The saturation field of the Hubbard model on the stacked Lieb lattice

Spin-½ electrons move on an infinite three-dimensional lattice with sites A, B and C in each cell. Each cell's bonds, with the far end's cell offset in brackets, are of three types:
  α: A–B, A–C, B–A(1,0,0), C–A(0,1,0), with t = 1
  β (between layers): A–A(0,0,1), with t = 0.25
  γ (between layers): B–B(0,0,1), C–C(0,0,1), with t = 0.25
Coordination numbers are 6 for A, and 4 for B and C.

  H = −Σ_bonds t T_ij + Σ_sites (U/2) q_i²,

with T_ij = Σ_σ (c†_iσ c_jσ + h.c.) and q_i = n_i − 1. Here U = 6. There is n = 1 electron per site. A field adds −ω times the total Sᶻ. What is the least ω = ω_c at which the state with all spins up is a ground state?

Bounds are rounded outwards (lower ones down, upper ones up), and Lanczos's values of Δ up. Percentages come from the printed bounds.

A lower bound on ω_c. The polarized state cannot hop, and is an eigenstate of H with energy 0 per site. If one flipped spin changes H by Δ, a dilute gas of them wins for ω < −Δ. Apply 2 S⁻_A − S⁻_B − S⁻_C, summed over the cells R with phase exp(ik·R) at k = (0, 0, π). Lanczos's recursion from this state has the diagonal elements 0, 6, 6, 6, 6 and squared couplings 12.5, 9.61, ≈9.4332, ≈13.729. Numbers marked ≈ are rounded from exact fractions, which the later steps use. Two vectors give Δ = 3 − √(9 + 12.5) ≤ −1.6368, and further ones −1.8775, −1.9240 and −1.9399.
A larger basis has every configuration, up to translation, that H reaches in a few steps from a flip within one site. With 133 of them, the lowest Δ is about −1.802 at k = (0, 0, 0), −1.866 at (0, 0, π/2), −1.928 at (0, 0, π), −1.550 at (2π/3, 2π/3, 2π/3), −1.252 at (π, π, 0), −1.310 at (π, π, π/2) and −1.368 at (π, π, π). At k = (0, 0, π) the proved bounds are:
steps | configurations | ω_c is at least
1 | 17 | 1.6368
2 | 55 | 1.8822
3 | 133 | 1.9283
4 | 275 | 1.9407
6 | 819 | 1.9452
The flip can also fall apart. A hole at k = (0, 0, π) changes H by at most −0.3284, and a distant down electron at k = (0, 0, 0) by at most −0.3284, so ω_c ≥ 0.6568, which is no better.

An upper bound. Spread the terms of one cell of H − ωSᶻ over equivalent places in a cluster operator h, or in several (I, II, …). The whole is then a positive sum of symmetric copies of these, so if all spins up is lowest in each, it is an exact ground state. The table has the least ω for which this was proved, with each type of term's total shared equally and with the shares optimized. In equal sharing, each of several clusters counts once for every symmetric copy that it has per cell. The equivalent sites are B ~ C. Sites are named by position, so B100 is site B of cell (1,0,0).
row | sites | bonds | equal weights | optimized | excess over 1.9452 | seconds
(a) | A000 B000; A000 A001; B000 B001 | 1α; 1β; 1γ | 7.247 | 4.258 | 119% | <0.1
(b) | A000 B000 A001; A000 B000 B001 | 1α 1β; 1α 1γ | 6.076 | 3.733 | 92% | 0.2
(c) | A000 B000 A001 B001 | 2α 1β 1γ | 3.644 | 3.644 | 87% | <0.1
(d) | A000 B000 C000 A001 B001 | 3α 1β 1γ | 3.915 | 3.260 | 68% | 0.2
(e) | A000 B000 A001 B001 B002 | 2α 1β 2γ | 4.757 | 3.587 | 84% | 0.2
(f) | A000 B000 C000 A001 B001 C001 | 4α 1β 2γ | 3.228 | 3.228 | 66% | 0.4
(g) | A000 B000 A001 B001 B002 A101 | 3α 1β 2γ | 4.948 | 2.971 | 53% | 0.9
(h) | B010 B011 C100 C101 A110 B110 A111 | 5α 1β 2γ | 3.322 | 2.971 | 53% | 2
(i) | A000 B000 A001 B001 B002 A100 A101 | 4α 2β 2γ | 4.046 | 2.897 | 49% | 2

Row (a), with sites numbered from 1 as listed, has bonds α 12 in I, β 12 in II and γ 12 in III. At ω = 4.26, take
  h on I = −4 T_12 + 2.18 q_1² + 5.677 q_2² − 3.786 Sᶻ_1 − 6.814 Sᶻ_2.
  h on II = −0.25 T_12 + 0.82(q_1² + q_2²)/2 − 0.474(Sᶻ_1 + Sᶻ_2)/2.
  h on III = −0.5 T_12 + 0.323(q_1² + q_2²)/2 − 1.706(Sᶻ_1 + Sᶻ_2)/2.
All spins up has −5.3, −0.237 and −0.853. With Sᶻ lower by ½, 1, 3/2, … the lowest levels exceed that by about 1.86, 0.002, 7.76, 10.60 on I; 0.28, 0.0004, 0.52, 0.47 on II; 0.09, 0.002, 0.94, 1.71 on III. So ω_c ≤ 4.26. The table's 4.258 has a separate certificate, not shown, with less rounded coefficients.

Row (b) has bonds α 12, β 13 in I and α 12, γ 23 in II. At ω = 3.74, take
  h on I = −1.621 T_12 − 0.25 T_13 + 1.922 q_1² − 0.04 q_3² + 1.743 q_2² − 1.542 Sᶻ_1 − 0.15 Sᶻ_3 − 2.738 Sᶻ_2.
  h on II = −2.379 T_12 − 0.5 T_23 + 1.118 q_1² + 4.372 q_2² − 0.115 q_3² − 2.048 Sᶻ_1 − 4.378 Sᶻ_2 − 0.364 Sᶻ_3.
All spins up has −2.215 and −3.395. The levels exceed that by about 0.001, 0.003, 0.11, 0.25, 3.50, 4.43 on I; 0.003, 0.004, 0.13, 0.43, 5.27, 6.79 on II. So ω_c ≤ 3.74. The table's 3.733 has a separate certificate.

Row (f) has bonds α 12 13 45 46, β 14, γ 25 36. At ω = 3.23, take
  h = −4(T_12 + T_13 + T_45 + T_46)/4 − 0.25 T_14 − 0.5(T_25 + T_36)/2 + 3(q_1² + q_4²)/2 + 6(q_2² + q_3² + q_5² + q_6²)/4 − 3.23(Sᶻ_1 + Sᶻ_4)/2 − 6.46(Sᶻ_2 + Sᶻ_3 + Sᶻ_5 + Sᶻ_6)/4.
All spins up has −4.845. The levels exceed that by about 0.64, 0.001, 0.79, 0.25, 1.71, 1.76, 3.33, 3.48, 5.64, 6.46, 8.72, 9.69. So ω_c ≤ 3.23. The table's 3.228 has a separate certificate.

Row (g) has bonds α 12 34 46, β 13, γ 24 45. At ω = 2.98, take
  h = −0.063 T_12 − 2.178 T_34 − 1.759 T_46 − 0.25 T_13 − 0.269 T_24 − 0.231 T_45 + 0.173 q_1² + 2.02 q_3² + 0.807 q_6² + 0.126 q_2² + 5.912 q_4² − 0.038 q_5² − 0.174 Sᶻ_1 − 1.612 Sᶻ_3 − 1.194 Sᶻ_6 − 0.21 Sᶻ_2 − 5.642 Sᶻ_4 − 0.108 Sᶻ_5.
All spins up has −4.47. The levels exceed that by about 0.003, 0.004, 0.02, 0.11, 0.20, 0.30, 0.44, 0.53, 1.44, 1.53, 7.73, 8.94. So ω_c ≤ 2.98. The table's 2.971 has a separate certificate.

Row (i) is best, and equal weights reach only 3.228. Result: 1.9452 ≤ ω_c ≤ 2.897. So no larger complex can lie more than 0.9518 per flip below the best of the trial states. The upper bound comes from row (i), by a separate certificate that is not shown.